Bounds from the relative motion of a pair: 3 bosons in a 3D trap at coupling 7

In the 3D continuum and in oscillator units, 3 bosons have H = Σ (pᵢ² + rᵢ²)/2 + Σ 7/rᵢⱼ, with three pairs. Bound the lowest energy E.

Final and intermediate bounds are rounded outwards (lower ones down, upper ones up), with their coefficients rounded in the safe direction. Gaps come from the printed bounds.

1. Hall and Post's identity. Σ pᵢ² = ((Σ pᵢ)² + Σ (pᵢ − pⱼ)²)/3, and the same holds for positions. So H is the centre of mass, at 3/2, plus 2/3 of a sum over pairs of h = −∇² + r²/4 + 21/(2r).

2. The pair. If φu > 0 and Q = r(h − ε)(φu)/φ ≥ 0, then h ≥ ε at that angular momentum, by Barta's inequality. The polynomial u is the series solution of Q = 0, cut off and rounded down.
ε = 6.2, φ = exp(−0.14r²): Q = −ru″ − (2 − 0.56r²)u′ + (10.5 − 5.36r + 0.1716r³)u.
Then u = 1 + 5.25r gives Q ≥ 49.76r − 25.2r² + 0.1716r³ + 0.9009r⁴ ≥ r(r − 2.991)²(5.5607 + 0.9009r), term by term.
ε = 6.51, φ = exp(−0.215r²): Q = −ru″ − (2 − 0.86r²)u′ + (10.5 − 5.22r + 0.0651r³)u.
Then u = 1 + 5.25r + 8.31r² + 5.36r³ gives Q ≥ 0.045r + 0.045r² + 27.26r³ − 13.81r⁴ + 0.5409r⁵ + 0.3489r⁶ ≥ r³(r − 3.153)²(2.7410 + 0.3489r), term by term.
ε = 6.574, φ = exp(−0.235r²): Q = −ru″ − (2 − 0.94r²)u′ + (10.5 − 5.164r + 0.0291r³)u.
Then u = 1 + 5.25r + 8.32r² + 5.43r³ + 1.48r⁴ gives Q ≥ 0.041r + 0.024r² + 0.1212r³ + 2.964r⁴ − 1.836r⁵ + 0.1580r⁶ + 0.04306r⁷ ≥ r⁴(r − 2.741)²(0.39405 + 0.04306r), term by term.
The first polynomial gives E ≥ 3/2 + 2·6.2 = 13.9, and the last E ≥ 3/2 + 2·6.574 = 14.648.

3. A trial state. With all 3 in exp(−r²/2), the relative motion has the oscillator energy 3, half of it kinetic, and Σ⟨1/rᵢⱼ⟩ = 3·√(2/π) ≤ 2.3937.

4. The upper bound. Stretching only the relative coordinates by t gives ⟨H⟩ ≤ 3/2 + 3/(2t²) + 3t²/2 + 16.756/t. At t = 1.83, E ≤ 16.128.

Result: 14.648 ≤ E ≤ 16.128. Relative to the trial energy's rise above the free level, 16.128 − 9/2 = 11.628, the gaps are 19.2% (first polynomial) and 12.7% (last polynomial). The pair's numerical solution, which guided each ε, would raise 14.648 to 14.704 (uncertified).

Second case. 3 bosons have H = Σ (pᵢ² + rᵢ²)/2 + Σ 10/rᵢⱼ, with three pairs.

1. Hall and Post's identity. Σ pᵢ² = ((Σ pᵢ)² + Σ (pᵢ − pⱼ)²)/3, and the same holds for positions. So H is the centre of mass, at 3/2, plus 2/3 of a sum over pairs of h = −∇² + r²/4 + 15/r.

2. The pair.
ε = 7.6, φ = exp(−0.1r²): Q = −ru″ − (2 − 0.4r²)u′ + (15 − 7r + 0.21r³)u.
Then u = 1 + 7.5r gives Q ≥ 105r − 49.5r² + 0.21r³ + 1.57r⁴ ≥ r(r − 3.20)²(10.25 + 1.57r), term by term.
ε = 7.92, φ = exp(−0.175r²): Q = −ru″ − (2 − 0.7r²)u′ + (15 − 6.87r + 0.1275r³)u.
Then u = 1 + 7.5r + 17.6r² + 18.1r³ gives Q ≥ 0.03r + 0.525r² + 175.3r³ − 85.39r⁴ + 2.244r⁵ + 2.307r⁶ ≥ r³(r − 3.204)²(17.027 + 2.307r), term by term.
ε = 8.04, φ = exp(−0.21r²): Q = −ru″ − (2 − 0.84r²)u′ + (15 − 6.78r + 0.0736r³)u.
Then u = 1 + 7.5r + 17.6r² + 18.2r³ + 9.16r⁴ gives Q ≥ 0.12r + 1.05r² + 0.1136r³ + 60.42r⁴ − 30.04r⁵ + 1.339r⁶ + 0.6741r⁷ ≥ r⁴(r − 3.25)²(5.720 + 0.6741r), term by term.
ε = 8.112, φ = exp(−0.245r²): Q = −ru″ − (2 − 0.98r²)u′ + (15 − 6.642r + 0.0099r³)u.
Then u = 1 + 7.5r + 17.64r² + 18.51r³ + 9.753r⁴ + 2.594r⁵ + 0.2984r⁶ gives Q ≥ 0.018r + 0.015r² + 0.00942r³ + 0.02523r⁴ + 0.00417r⁵ + 0.14050r⁶ − 0.13083r⁷ + 0.025680r⁸ + 0.0029541r⁹ ≥ r⁶(r − 1.92)²(0.03702 + 0.0029541r), term by term.
The first polynomial gives E ≥ 3/2 + 2·7.6 = 16.7, and the last E ≥ 3/2 + 2·8.112 = 17.724.

3. A trial state. As in the last case.

4. The upper bound. Stretching only the relative coordinates by t gives ⟨H⟩ ≤ 3/2 + 3/(2t²) + 3t²/2 + 23.937/t. At t = 2.04, E ≤ 19.837.

Result: 17.724 ≤ E ≤ 19.837. Relative to the trial energy's rise above the free level, 19.837 − 9/2 = 15.337, the gaps are 20.5% (first polynomial) and 13.8% (last polynomial). The pair's numerical solution would raise 17.724 to 17.757 (uncertified).

Third case. 3 bosons have H = Σ (pᵢ² + rᵢ²)/2 + Σ 20/rᵢⱼ, with three pairs.

1. Hall and Post's identity. Σ pᵢ² = ((Σ pᵢ)² + Σ (pᵢ − pⱼ)²)/3, and the same holds for positions. So H is the centre of mass, at 3/2, plus 2/3 of a sum over pairs of h = −∇² + r²/4 + 30/r.

2. The pair.
ε = 11.7, φ = exp(−0.065r²): Q = −ru″ − (2 − 0.26r²)u′ + (30 − 11.31r + 0.2331r³)u.
Then u = 1 + 15r gives Q ≥ 438r − 166r² + 0.233r³ + 3.49r⁴ ≥ r(r − 3.96)²(27.87 + 3.49r), term by term.
ε = 12.0, φ = exp(−0.145r²): Q = −ru″ − (2 − 0.58r²)u′ + (30 − 11.13r + 0.1659r³)u.
Then u = 1 + 15r + 73r² + 160r³ + 200r⁴ gives Q ≥ 0.87r + 111r² + 72.3r³ + 4500r⁴ − 1750r⁵ + 26.5r⁶ + 33.1r⁷ ≥ r⁴(r − 3.94)²(287.3 + 33.1r), term by term.
ε = 12.26, φ = exp(−0.2r²): Q = −ru″ − (2 − 0.8r²)u′ + (30 − 11.06r + 0.09r³)u.
Then u = 1 + 15r + 73.1r² + 169r³ + 218r⁴ + 169r⁵ + 80.0r⁶ gives Q ≥ 0.34r + 11.1r² + 18.56r³ + 7.81r⁴ + 3.099r⁵ + 1222r⁶ − 481.2r⁷ + 15.21r⁸ + 7.2r⁹ ≥ r⁶(r − 4.069)²(73.803 + 7.2r), term by term.
The first polynomial gives E ≥ 3/2 + 2·11.7 = 24.9, and the last E ≥ 3/2 + 2·12.26 = 26.02.

3. A trial state. As in the last case.

4. The upper bound. Stretching only the relative coordinates by t gives ⟨H⟩ ≤ 3/2 + 3/(2t²) + 3t²/2 + 47.874/t. At t = 2.5, E ≤ 30.27.

Result: 26.02 ≤ E ≤ 30.27. Relative to the trial energy's rise above the free level, 30.27 − 9/2 = 25.77, the gaps are 20.8% (first polynomial) and 16.5% (last polynomial). The pair's numerical solution would raise 26.02 to 26.25 (uncertified).